Counting the vibrational levels of ⁹Be⁺–⁴⁰Ar

Let ρ = r/(2.2 Å) > 0 be the scaled separation in ⁹Be⁺–⁴⁰Ar, and u = 1/ρ. Without rotation, in cm⁻¹,

H = −B d²/dρ² + V, B = 0.4736, V = −2480u⁴ − 17640u⁶ + 25500u⁸ − 11470u¹⁰ + 1880u¹².

B belongs to the reduced mass 7.354 daltons. V was fitted to counterpoise-corrected CCSD(T) energies in a diffuse triple-zeta basis from 1.7 to 7.1 Å (rms error 0.3% of the depth), so its coefficients are not the true long-range constants. The rounded numbers define H, whose continuum starts at 0.

Bound the number N of negative eigenvalues, and the scattering length of this model. All claims are about this model, not about experiment.

Bounds on the scattering length, and figures marked "at least" or "at most", are rounded outwards (lower ones down, upper ones up).

The substitution ψ(ρ) = ρφ(u) turns ⟨H⟩/B into ∫(φ′² + qφ²)du, where bound states have φ(0) = 0, and

q = V/(Bu⁴) ≈ −5236 − 37250u² + 53840u⁴ − 24220u⁶ + 3970u⁸.

The long tail is now a finite well, since q ≥ 0 beyond u ≈ 1.26990. Bargmann's bound is the integral of u|q| over that well, about 4222.33 + 24216.51 − 37636.07 + 20475.34 − 4329.7 = 6948.41, so N ≤ 6948.

The curve Au⁶ − Cu⁴ is solvable at zero energy, by u·exp(−√(A/B)u²/2) times Laguerre polynomials, and gains a level each time C/√(AB) passes 3, 7, 11, …. It lies under V for A = 5700 and C = 9962, as 7482 − 23340u² + 25500u⁴ − 11470u⁶ + 1880u⁸ ≥ 0. Then C/√(AB) = 191.74, so N ≤ 48.

By Sturm's oscillation theorem, N is the number of nodes of the solution of φ″ = qφ that decays into the repulsive wall; it need not vanish at u = 0. Enclose q between staircases and integrate from a point beyond which q ≥ 0. The higher staircase, started with φ = 0, raises H and can only lose nodes. The lower one, started with φ′ = 0, can only gain them. On 4 steps of 0.32, with the phase 0.32√(−q) of each step in units of π:

u | q at most | phase | nodes so far | q at least | phase | nodes so far
1.28 to 0.96 | 400 | – | 0 | −10000 | 10.19 | 10
0.96 to 0.64 | −9900 | 10.13 | 10 | −13200 | 11.70 | 22
0.64 to 0.32 | −8500 | 9.39 | 19 | −13100 | 11.66 | 34
0.32 to 0 | −5200 | 7.35 | 27 | −8600 | 9.45 | 43

These staircases give 27 ≤ N ≤ 43. Once the two counts agree, no level crosses zero between the staircases, and the scattering length −2.2φ′(0)/φ(0) Å lies between theirs. Starting from u = 1.5:

steps | N | scattering length (Å) | time
16 | 34 to 39 | no bound | 30 ms
64 | 36 to 37 | no bound | 100 ms
256 | 36 to 37 | no bound | 10 ms
1024 | 37 | [305, 641] | 60 ms
4096 | 37 | [386, 461] | 200 ms
16384 | 37 | [411, 430] | 0.96 s
65536 | 37 | [418.3, 423.0] | 3.8 s

So ⁹Be⁺–⁴⁰Ar has exactly 37 vibrational levels in this model. Bargmann's integral is 188 times that, and the solvable curve has 11 too many. The semiclassical count, the integer part of ∫√(−q)du/π + 1/4 = 37.115, is right. Gribakin and Flambaum's estimate of the length is −159.200 tan 36.6151444π = 420.73 Å, which is not excluded. Some other isotopes, with 65536 steps:

pair | B | semiclassical | N | scattering length (Å)
⁹Be⁺–³⁶Ar | 0.4833 | 36.74 | 36 | [−151.6, −150.5]
⁹Be⁺–³⁸Ar | 0.4782 | 36.94 | 36 | [−803, −787]

Gaps and ratios use the printed bounds unless stated. Intermediate decimals and uncertified values are each rounded from full precision.